Random isotopes in a harmonic fcc lattice: the zero-point energy

Atoms of mass 1 (A) and 3 (B) on an infinite fcc lattice with A atoms at the corners of cubes and B atoms on their faces move in three dimensions. A spring along the unit vector d costs ½K(d·(x_i − x_j))², with K = 1 to first neighbours (6 springs per atom). Independently, with probability 1/3, each B atom has its mass multiplied by 2.
Bound the quantum ground-state energy per atom, e, with ħ = 1.

Bounds and ranges, including those in percent, are rounded outwards (lower ends down, upper ends up). Gaps and other percentages come from the printed bounds.

Let ξ = 1 or 1/2 be the factor on a B atom's inverse mass, so that ξ_k = ⟨ξᵏ⟩ = 5/6, 3/4, 17/24, 11/16. With D the force-constant matrix in mass-weighted coordinates, e = ½ tr √D per atom. This is 1.97827 to 1.97895 if every ξ = 1, and 1.61516 to 1.61586 if every ξ = 1/2. It is jointly concave in the ξ's and, as a trace norm, jointly convex in their square roots. By Jensen's inequality, the uniform crystal with ξ = 5/6 gives e ≤ 1.8708, and that with ξ = 0.8142 ≤ ⟨√ξ⟩² gives e ≥ 1.8569. With Φ the force constants, D has the spectrum of D′ = √Φ M⁻¹ √Φ, which is linear in the ξ's. Raising one ξ lowers D′^(−1/2), and with it the slope of e in any other, so e is also concave in the probability. Two pure domains thus give e ≥ 2/3 × 1.97827 + 1/3 × 1.61516 ≥ 1.8572.

At most μ₀ = 3 modes per atom can have ω > 0. The moments μ_k = tr Dᵏ per atom are sums over closed walks on the atoms. Staying has the matrix weight Σ K ddᵀ/m, and stepping along a spring −K ddᵀ/m. Using one B atom j times brings a factor ξ_j:
μ₁ = 3 + 3ξ₁ = 11/2
μ₂ = 12 + 2ξ₁ + 4ξ₂ + (2/3)ξ₁² = 925/54
μ₃ = 48 + 12ξ₁ + 4ξ₂ + ½ξ₁² + (16/3)ξ₃ + (8/3)ξ₁ξ₂ + (1/18)ξ₁³ = 259811/3888
μ₄ = 192 + 64ξ₁ + (68/3)ξ₂ + (14/3)ξ₁² + (64/9)ξ₃ + (8/3)ξ₁ξ₂ + (1/3)ξ₁³ + (64/9)ξ₄ + (128/27)ξ₁ξ₃ + (22/9)ξ₂² + (16/27)ξ₁²ξ₂ = 136975/486

Now 2e sums ω over the modes, and μ_k sums ω²ᵏ. By Hölder's inequality, e ≤ ½√(μ₀μ₁) ≤ 2.0311 and e ≥ ½√(μ₁³/μ₂) ≥ 1.5582. Polynomials that are nonnegative for ω ≥ 0 and have no odd power beyond ω, summed over the modes, do better:
(ω − 1)²(ω − 2)²(ω² + 6ω + 11) = ω⁶ − 12ω⁴ + 75ω² − 108ω + 44 ≥ 0, so 216e ≤ 44μ₀ + 75μ₁ − 12μ₂ + μ₃, or e ≤ 1.8786.
ω(ω − 1)²(ω − 2)²(11ω³ + 66ω² + 139ω + 108) = 11ω⁸ − 114ω⁶ + 411ω⁴ − 740ω² + 432ω ≥ 0, so 864e ≥ 740μ₁ − 411μ₂ + 114μ₃ − 11μ₄, or e ≥ 1.7909.

Such polynomials with n double roots need the moments up to μ_2n, and the best roots are Gauss nodes. The moments are exact, from an expansion in the fluctuations of ξ with the listed number of terms.
n | μ_2n/μ_(2n−1) | terms | e ≥ | e ≤ | gap/upper bound | seconds from n − 1 to n
2 | 4.22 | 11028 | 1.806 | 1.877 | 3.8% | 0.04
3 | 4.38 | 114492 | 1.8368 | 1.8627 | 1.4% | 0.5
4 | 4.42 | 1067880 | 1.8495 | 1.8603 | 0.58% | 4
The moments haven't caught up with the lower bound from uniform crystals, and 1.8572 ≤ e ≤ 1.8603.

The random mixture lies at most 0.17% above two pure domains. At other probabilities, with n = 3 or the domains for the lower bound:
probability | μ₁ | μ₂ | e ≥ | e ≤ | excess over domains
0.1 | 5.85 | 10921/600 | 1.9419 (domains) | 1.9466 | at most 0.24%
0.25 | 5.625 | 1681/96 | 1.8874 (domains) | 1.8927 | at most 0.28%
0.5 | 5.25 | 16.375 | 1.7967 (domains) | 1.8024 | at most 0.32%
0.75 | 4.875 | 1465/96 | 1.7059 (domains) | 1.7116 | at most 0.34%
0.9 | 4.65 | 8761/600 | 1.6514 (domains) | 1.6567 | at most 0.32%